Thermal magnetization of the spin-½ Heisenberg antiferromagnet in a field on the diamond lattice at T = 12

The infinite diamond lattice has sites A and B in each cell (x,y,z). The bonds are A–B, A–B(−1,0,0), A–B(0,−1,0), A–B(0,0,−1) and their translates, where a bare letter means cell 0. Each site has Pauli matrices σ = (X, Y, Z), and H is the sum of σᵢ·σⱼ over bonds and −4 Zᵢ over sites. Bound ⟨Z₁⟩, where spin 1 is on A, in any equilibrium state at temperature T = 12 that has all of H's symmetries.

Bounds are rounded outwards (lower ones down, upper ones up), unless marked "about". Gaps come from the printed numbers.

In equilibrium no local operator a can lower the free energy, which gives the energy–entropy balance ⟨a†[H,a]⟩/T ≥ ⟨a†a⟩ ln(⟨a†a⟩/⟨aa†⟩). The right side is convex, and so at least its tangent (1 + t)⟨a†a⟩ − c⟨aa†⟩ whenever c ≥ eᵗ.

Number the nearby sites 2 = B, 3 = B(−1,0,0), 4 = B(0,−1,0), 5 = B(0,0,−1), 6 = A(1,0,0), 7 = A(0,1,0), 8 = A(0,0,1). Then [H, X₁] = −2iZ₁Y₂ + 2iY₁Z₂ − 2iZ₁Y₃ + 2iY₁Z₃ − 2iZ₁Y₄ + 2iY₁Z₄ − 2iZ₁Y₅ + 2iY₁Z₅ − 8iY₁ and [H, Z₁] = −2iY₁X₂ + 2iX₁Y₂ − 2iY₁X₃ + 2iX₁Y₃ − 2iY₁X₄ + 2iX₁Y₄ − 2iY₁X₅ + 2iX₁Y₅, and so on. Symmetry, with complex conjugation, reduces the averages needed below to m₁ = ⟨Z₁⟩, m₂ = ⟨Z₁Z₂⟩, m₃ = ⟨X₁X₂⟩, m₄ = ⟨Z₁Z₂Z₃⟩, m₅ = ⟨Z₂Z₃⟩, m₆ = ⟨X₁X₂Z₃⟩, m₇ = ⟨Z₁X₂X₃⟩ and m₈ = ⟨X₂X₃⟩. Each inequality is scaled to whole numbers.

For a lower bound:
a = X₂ + iY₂ + Z₁X₂ + iZ₁Y₂ has ⟨a†a⟩ = 4 − 4m₂, ⟨aa†⟩ = 4 + 8m₁ + 4m₂ and ⟨a†[H,a]⟩ = −24 + 24m₁ − 64m₃ − 24m₄ + 24m₅, and with t = 0, c = 1 gives −3 + 15m₁ + 12m₂ − 8m₃ − 3m₄ + 3m₅ ≥ 0.
a = X₂ + iY₂ − X₁ − iY₁ has ⟨a†a⟩ = 4 − 4m₁ − 4m₃, ⟨aa†⟩ = 4 + 4m₁ − 4m₃ and ⟨a†[H,a]⟩ = −32 + 72m₁ − 40m₂ − 8m₃ − 24m₆ + 24m₇, and with t = −1/8, c = 23/26 gives −205 + 1017m₁ − 260m₂ − 55m₃ − 156m₆ + 156m₇ ≥ 0.
a = X₂ + iY₂ − X₁Z₂ − iY₁Z₂ has ⟨a†a⟩ = 4 − 4m₁ − 4m₃, ⟨aa†⟩ = 4 + 4m₁ + 4m₃ and ⟨a†[H,a]⟩ = −24 + 56m₁ − 32m₂ − 32m₃ + 24m₈, and with t = 1/4, c = 9/7 gives −39 + 311m₁ − 56m₂ + 157m₃ + 42m₈ ≥ 0.
a = X₂ + iY₂ − X₁Z₂ + iZ₁Y₂ has ⟨a†a⟩ = 4 − 2m₂ − 2m₃, ⟨aa†⟩ = 4 + 4m₁ + 2m₂ + 2m₃ and ⟨a†[H,a]⟩ = −8 + 28m₁ − 16m₂ − 32m₃ − 12m₄ + 12m₅ − 36m₆ − 12m₇ + 12m₈, and with t = 1/4, c = 9/7 gives −22 + 314m₁ + 157m₂ + 101m₃ − 42m₄ + 42m₅ − 126m₆ − 42m₇ + 42m₈ ≥ 0.
a = X₁X₂ + iX₁Y₂ + iY₁X₂ − Y₁Y₂ has ⟨a†a⟩ = 4 − 8m₁ + 4m₂, ⟨aa†⟩ = 4 + 8m₁ + 4m₂ and ⟨a†[H,a]⟩ = −64 + 176m₁ − 112m₂ − 48m₃ + 48m₄ − 48m₅ + 48m₆, and with t = −1/2, c = 5/8 gives −29 + 142m₁ − 53m₂ − 24m₃ + 24m₄ − 24m₅ + 24m₆ ≥ 0.
Added with weights 108, 1, 7, 2, 17, these make −1339 + 7856m₁ + 57m₂ − 26m₃ + 72m₇ + 378m₈ ≥ 0. As no m exceeds 1 in size, m₁ ≥ 403/3928, about 0.103.

For an upper bound:
a = X₂ − iY₂ + X₁ − iY₁ has ⟨a†a⟩ = 4 + 4m₁ + 4m₃, ⟨aa†⟩ = 4 − 4m₁ + 4m₃ and ⟨a†[H,a]⟩ = 32 + 8m₁ − 24m₂ + 8m₃ − 24m₆ + 24m₇, and with t = 1/2, c = 5/3 gives 5 − 18m₁ − 3m₂ + 2m₃ − 3m₆ + 3m₇ ≥ 0.
a = X₂ − iY₂ − X₁ + iY₁ has ⟨a†a⟩ = 4 + 4m₁ − 4m₃, ⟨aa†⟩ = 4 − 4m₁ − 4m₃ and ⟨a†[H,a]⟩ = 32 − 8m₁ − 40m₂ − 72m₃ + 24m₆ − 24m₇, and with t = 1/2, c = 5/3 gives 5 − 20m₁ − 5m₂ − 10m₃ + 3m₆ − 3m₇ ≥ 0.
a = X₂ − iY₂ + X₁Z₂ − iY₁Z₂ has ⟨a†a⟩ = 4 + 4m₁ − 4m₃, ⟨aa†⟩ = 4 − 4m₁ + 4m₃ and ⟨a†[H,a]⟩ = 40 + 8m₁ − 32m₂ − 96m₃ + 24m₈, and with t = 1, c = 11/4 gives 19 − 55m₁ − 8m₂ + 33m₃ + 6m₈ ≥ 0.
a = X₂ − iY₂ − Z₁X₂ + iZ₁Y₂ has ⟨a†a⟩ = 4 − 4m₂, ⟨aa†⟩ = 4 − 8m₁ + 4m₂ and ⟨a†[H,a]⟩ = 40 − 24m₁ − 64m₂ − 64m₃ + 24m₄ + 24m₅, and with t = 1, c = 11/4 gives 19 − 72m₁ + 41m₂ − 16m₃ + 6m₄ + 6m₅ ≥ 0.
a = X₁X₂ − iX₁Y₂ − iY₁X₂ − Y₁Y₂ has ⟨a†a⟩ = 4 + 8m₁ + 4m₂, ⟨aa†⟩ = 4 − 8m₁ + 4m₂ and ⟨a†[H,a]⟩ = 64 + 80m₁ + 16m₂ − 48m₃ − 48m₄ − 48m₅ − 48m₆, and with t = 3/2, c = 9/2 gives 10 − 37m₁ + 7m₂ − 3m₃ − 3m₄ − 3m₅ − 3m₆ ≥ 0.
Added with weights 11, 11, 4, 2, 4, these make 264 − 930m₁ − 10m₂ − 12m₆ + 24m₈ ≥ 0. As no m exceeds 1 in size, m₁ ≤ 1/3.

Imposing this for every a on k connected sites, at 12 equally spaced t up to ±1.1, with stationarity and positive density matrices on k + 1 sites, is a semidefinite program. Gaps are relative to the last interval's midpoint, 0.235.
k | shapes of k sites | unknown averages | m₁ ≥ | m₁ ≤ | gap | time
1 | 1 | 3 | −0.120 | 0.403 | 223% | 0.09 s
2 | 1 | 8 | 0.180 | 0.279 | 42% | 0.2 s
3 | 1 | 45 | 0.200 | 0.270 | 30% | 2 s

At k = 3, the range is [−1.000, 1.000] without the balance inequalities, [0.200, 0.456] with only the negative t, [0.171, 0.270] with only the positive t, and [0.196, 0.275] with four t up to ±0.9. Leaving out stationarity changes neither end by as much as 0.001. At other temperatures, with the t spaced to suit, it is [0.073, 0.080] at T = 48, [0.130, 0.151] at T = 24, [0.221, 0.438] at T = 6 and [0.148, 0.603] at T = 3.